Delsarte–Yudin bounds for 6 particles on the sphere S³ with the flat-topped repulsion exp(−(r/1.2)⁴)

N = 6 classical particles lie on the unit sphere in ℝ⁴, and r is the chord between two. The energy E sums exp(−(r/1.2)⁴) over all 15 pairs, and E₀ is its minimum. Particles may coincide.

Bounds are rounded outwards (lower ones down, upper ones up). Gaps and the slack on the trial come from the printed bounds.

Write exp(−(r/1.2)⁴) as f(t), with t = x·y = 1 − r²/2. The zonal polynomials of S³ are P₁ = t, P₂ = (4t² − 1)/3, P₃ = 2t³ − t, P₄ = (16t⁴ − 12t² + 1)/5, P₅ = (16t⁵ − 16t³ + 3t)/3, … By the addition theorem, each structure factor S_k = 1 + (1/3) Σ_pairs P_k(t) is a sum of squares. For h = Σ c_k P_k,
E = 18 c₀ − 3 h(1) + Σ_pairs (f − h) + 3 Σ_(k≥1) c_k S_k,
so E₀ ≥ 18 c₀ − 3 h(1) if h ≤ f and c₁, c₂, … ≥ 0. Numerically f = 0.287 + 0.580 P₁ + 0.339 P₂ − 0.0417 P₃ − 0.136 P₄ − 0.0493 P₅ + 0.00953 P₆ + … The negative P₃ term rules out h = f.

Linear programs find h, and interval arithmetic proves h ≤ f. The dual optimum (uncertified) gives a particle w partners at each contact point t, and its first negative S_k shows the least degree worth trying next.
degree | t (w) with w ≥ 0.01 | f(t) | lower bound | next S_k ≤ −0.002 (k ≤ 20) | seconds
1 | −0.2 (5) | 0.062 | 0.932 | S₂ = −0.40 | 0.03
2 | −1 (0.43), −0.125 (4.6) | 0.0004, 0.087 | 1.194 | – | 0.04

The best of 300 descents has, numerically, 2 kinds of site (4 + 2). Its pairs lie at t = −1 (×1), −1/3 (×6), 0 (×8), where f = 0.0004456, 0.03241, 0.1453. Its S_k start 0, 0.074, 1.2, 1.8, 0.35, 1.2. Its verified energy gives 1.194 ≤ E₀ ≤ 1.358. Relative to the upper bound, the gap is 31% at degree 1 and 12% at 2.

A short certificate is exactly
h = 0.219 + 0.46 P₁ + 0.24 P₂,
with h ≤ f proved on 8 subintervals. It has h(1) = 0.919 against f(1) = 1, so E₀ ≥ 1.185. Its slack on the trial is 0.173. From unrounded values, S₂ supplies 31.0% of that. The table shares out the rest, assigning the trial's pairs to the nearest local minimum of f − h.
t | P₁, P₂ | f | h | pairs | share of slack
−1 | −1, 1 | 0.0004 | −0.001 | 1 | 0.8%
−0.122 | −0.122, −0.313 | 0.088 | 0.088 | 14 | 68.2%
1 | 1, 1 | 1.000 | 0.919 | 0 | 0%

The same h gives E₀ ≥ 0.1095N² − 0.4595N for every N.
N | lower | upper
4 | −0.086 | 0.195
5 | 0.4400 | 0.4910
6 | 1.185 | 1.358
7 | 2.149 | 2.365
8 | 3.332 | 3.489
A negative bound says less than E₀ ≥ 0, which holds as f ≥ 0.